Magnetization steps of spins 1/2 on a ring of 24

All 24 sites have spin s = 1/2. H = Σ J Sᵢ·Sⱼ over 24 bonds:
J = 1 on the path 1–2–…–24, 1–24
Bound the lowest energy E(S) of each total spin. With M the total Sᶻ, which M are provably the ground state's in H − hM?

Bounds on E(S) are rounded outwards (lower ones down, upper ones up). Gaps, steps and percentages come from the printed numbers.

The polarized state has E(12) = 24×0.25 = 6. A magnon Σ uᵢS⁻ᵢ lowers this by ε if εuᵢ = Σⱼ J sⱼ(uᵢ − uⱼ). Here Σⱼ J sⱼ is 1 on every site, which leads to ε(ε − 1/2)²(ε − 1)²(ε − 3/2)²(ε − 2)(ε² − 2ε + 1/4)²(ε² − 2ε + 1/2)²(ε⁴ − 4ε³ + 5ε² − 2ε + 1/16)² = 0. The largest ε is 2. Magnons are bosons whose hard cores and SᶻSᶻ repulsion (J > 0) only raise the energy, so E(12 − k) ≥ 6 − 2k, and ε is the saturation field. A mode with this ε has u = 1 on {1,3,5,7,9,11,13,15,17,19,21,23} and −1 on {2,4,6,8,10,12,14,16,18,20,22,24}.

For S = 4, split H − 2M into solvable pieces and their symmetry images, whose minima add up to a lower bound. S(A) sums the spins on the sites A, and a ⊗ b → c gives the sizes of two spins and of their sum. M′ is a piece's own M:
  S₁·S₂ − M′ is least at 1/2 ⊗ 1/2 → 0: −0.75 − 1×0 = −0.75 [24 images]
The pieces' fields total 2×1 = 2 on every site. The sum is −24×0.75 = −18, so at M = S, E(S) ≥ −18 + 2S.

A moment bound minimizes ⟨H⟩ requiring only ⟨O†O⟩ ≥ 0 for spin polynomials O of a given degree (at degree 3, scalars and vectors on connected sites), and that S² acts as S(S+1) in the moments used. From degree 2 it also uses two facts about a sector's lowest state: ⟨[H, Sᵢ·Sⱼ×Sₖ]⟩ = 0, and ⟨[O, [H, O]]⟩ ≥ 0 for O = Σ c Sᵢ·Sⱼ. At S = 4 the sizes are 12 (<0.1 s), 774 (4 s) and 881 (4 s) moments. Certified bounds on E(S), with the pieces retuned for each S:
S | multiplets | magnons ≥ | pieces ≥ | degree 1 ≥ | degree 2 ≥ | degree 3 ≥ | trial ≤
11 | 23 | 4.000 | 4.000 | −7.001 | 3.998 | 3.999 | 4.000
10 | 252 | 2.000 | 2.000 | −8.834 | 1.802 | 1.944 | 2.019
9 | 1748 | 0.000 | 0.000 | −10.501 | −0.232 | −0.033 | 0.078
8 | 8602 | −2.000 | −2.000 | −12.001 | −2.158 | −1.952 | −1.798
7 | 31,878 | −4.000 | −4.000 | −13.334 | −3.979 | −3.774 | −3.582
6 | 92,092 | −6.000 | −6.000 | −14.501 | −5.667 | −5.456 | −5.243
5 | 211,508 | −8.000 | −8.000 | −15.501 | −7.195 | −6.963 | −6.747
4 | 389,367 | −10.000 | −10.000 | −16.334 | −8.489 | −8.261 | −8.061
3 | 572,033 | −12.000 | −12.000 | −17.001 | −9.488 | −9.314 | −9.146
2 | 653,752 | −14.000 | −12.000 | −17.501 | −10.186 | −10.076 | −9.967
1 | 534,888 | −16.000 | −12.000 | −17.834 | −10.564 | −10.527 | −10.487
0 | 208,012 | −18.000 | −12.000 | −18.001 | −10.679 | −10.672 | −10.670

Relative to the spectrum's width, about 6 + 10.67 = 16.67, the worst gaps to the trial energies are 44% for magnons (at S = 0), 17% for pieces (at S = 3), 66% for degree 1 (at S = 11), 2.7% for degree 2 (at S = 5) and 1.3% for degree 3 (at S = 5).

M = S is lowest wherever its trial energy − hS is below the lower bound − hS′ of every other spin S′. That proves these steps below saturation:
  M = 0 between h = 0 and −10.527 + 10.67 = 0.143
  M = 1 between h = −10.487 + 10.672 = 0.185 and −10.076 + 10.487 = 0.411
  M = 2 between h = −9.967 + 10.527 = 0.56 and −9.314 + 9.967 = 0.653
The widest of these, at 1/12 of the full M, spans 11% of the saturation field. The table leaves M = 3, 4, 5, 6, 7, 8, 9, 10 and 11 undecided. The graph is bipartite, so Lieb–Mattis gives S = 0 at h = 0 without any numerics.